Critical couplings of the finite-range well r⁴(1 − r⁴), from Birman–Schwinger traces

In the continuum in three dimensions, H = −∇² − g v(r) (ħ = 1, mass ½), with v(r) = r⁴(1 − r⁴) for r < 1 and v = 0 beyond. Bound states with ℓ = 0 appear at couplings g₁ < g₂ < …. Bound the first two from the sums Tₙ = Σⱼ gⱼ⁻ⁿ, then repeat for ℓ = 1 and for ℓ = 2.

Bounds are rounded outwards (lower ones down, upper ones up). Percentages come from the printed numbers.

At zero energy the radial function is f, with f″ + 2f′/r = −g v f and f(0) = 1. It joins 1/r at r = 1 when the Jost function D(g) = f(1) + f′(1) vanishes. In f = Σ(−g)ⁿfₙ, with f₀ = 1, the step from v fₙ to fₙ₊₁ turns r^p into r^(p+2)/((p + 2)(p + 3)). With D = Σ(−g)ⁿdₙ, so that dₙ₊₁ = ∫₀¹ r v fₙ dr:

v f₀ = r⁴ − r⁸
f₁ = r⁶/42 − r¹⁰/110
d₁ = 1/6 − 1/10 = 1/15 ≈ 0.06666667
v f₁ = r¹⁰/42 − 38r¹⁴/1155 + r¹⁸/110
f₂ = r¹²/6552 − 19r¹⁶/157080 + r²⁰/46200
d₂ = 1/504 − 19/9240 + 1/2200 = 53/138600 ≈ 0.0003823954
d₃ = 941/1166319000, d₄ ≈ 8.833338×10⁻¹⁰

Decimals are shown rounded, and later steps use unrounded values. D is the determinant Π(1 − g/gⱼ) of a positive kernel, so T₁ = d₁, T₂ = d₁T₁ − 2d₂, and so on by Newton's identities:

T₂ = 1/225 − 53/69300 = 17/4620 ≈ 0.0036796537
T₃ = 17/69300 − 53/2079000 + 941/388773000 = 16/71995 ≈ 0.00022223766
T₄ ≈ 0.000014815844 − 1.407083×10⁻⁶ + 5.3787×10⁻⁸ − 3.533×10⁻⁹ ≈ 0.000013459015

Positivity means Tₙ^(−1/n) < g₁ < Tₙ₋₁/Tₙ. By Bonferroni's inequalities, the first zero of D cut off at order n is a lower bound for odd n and an upper one for even n. A validated node count gives 16.5100132 < g₁ < 16.5100133, and brackets give each printed bound's relative error, from the middle of that interval.

n | Tₙ^(−1/n) | Tₙ₋₁/Tₙ | zero at order n
1 | 15.0 (9.1%) | none | 15.0 (9.1%)
2 | 16.485 (0.15%) | 18.2 (10%) | 16.577 (0.41%)
3 | 16.50925 (0.0046%) | 16.558 (0.29%) | 16.5088 (0.0073%)
4 | 16.509985 (0.00017%) | 16.5122 (0.013%) | 16.510027 (0.000083%)

Four traces also define a 2×2 Ritz problem, (T₁ − gT₂)(T₃ − gT₄) = (T₂ − gT₃)², or g² − 589.2277g + 9456.036 = 0. Its roots G₁ ≈ 16.51084 and G₂ ≈ 572.72 give g₁ ≤ 16.51084, 2.6 times closer than T₃/T₄, and g₂ ≤ 573. Taking G₂⁻⁴ ≈ 9.29×10⁻¹² out of T₄ gives g₁ ≥ 16.509987, barely above 16.509985. Taking G₁⁻² ≈ 0.0036683 out of T₂ gives g₂ ≥ 296, which is 8.6% below the node count's g₂ ≈ 323.93.

For ℓ = 1, the divisor is (p + 2)(p + 5) and D = f(1) + f′(1)/3:
v f₀ = r⁴ − r⁸
f₁ = r⁶/54 − r¹⁰/130
d₁ = 1/18 − 1/30 = 1/45 ≈ 0.02222222
v f₁ = r¹⁰/54 − 46r¹⁴/1755 + r¹⁸/130
f₂ = r¹²/9720 − 23r¹⁶/266760 + r²⁰/59800
d₂ = 1/1944 − 23/42120 + 1/7800 = 61/631800 ≈ 0.00009654954
d₃ ≈ 1.740062×10⁻⁷, d₄ ≈ 1.707650×10⁻¹⁰
T₂ = 1/2025 − 61/315900 = 19/63180 ≈ 0.0003007281
T₃ = 19/2843100 − 61/28431000 + 927461/1776681621000 = 44944/8883408105 ≈ 5.059320×10⁻⁶
T₄ ≈ 1.1242932×10⁻⁷ − 2.903516×10⁻⁸ + 3.86681×10⁻⁹ − 6.8306×10⁻¹⁰ ≈ 8.657791×10⁻⁸
Then g² − 915.3496g + 50016.43 = 0, so 58.2975 ≤ g₁ ≤ 58.364 and, from T₂, 373 ≤ g₂ ≤ 857.

For ℓ = 2, the divisor is (p + 2)(p + 7) and D = f(1) + f′(1)/5:
v f₀ = r⁴ − r⁸
f₁ = r⁶/66 − r¹⁰/150
d₁ = 1/30 − 1/50 = 1/75 ≈ 0.01333333
v f₁ = r¹⁰/66 − 6r¹⁴/275 + r¹⁸/150
f₂ = r¹²/13464 − r¹⁶/15400 + r²⁰/75000
d₂ = 1/3960 − 3/11000 + 1/15000 = 23/495000 ≈ 0.00004646465
d₃ ≈ 7.290165×10⁻⁸, d₄ ≈ 6.470781×10⁻¹¹
T₂ = 1/5625 − 23/247500 = 7/82500 ≈ 0.00008484848
T₃ = 7/6187500 − 23/37125000 + 690841/3158780625000 = 32048/43871953125 ≈ 7.304895×10⁻⁷
T₄ ≈ 9.739860×10⁻⁹ − 3.942455×10⁻⁹ + 9.720221×10⁻¹⁰ − 2.588312×10⁻¹⁰ ≈ 6.510596×10⁻⁹
Then g² − 1320.635g + 135143.0 = 0, so 111.327 ≤ g₁ ≤ 111.80 and, from T₂, 454 ≤ g₂ ≤ 1209.

In these two cases node counts give g₁ ≈ 58.3023 and 111.375, and g₂ ≈ 429.97 and 546.25, so g₂/g₁ goes from 19.6 to 7.37 and 4.90. Bargmann's 1/T₁ now falls short of g₁ by 23% and 33%, and T₂^(−1/2) by 1.1% and 2.5%. Since 111.80 < 296, the first ℓ = 2 level binds before the second ℓ = 0 level.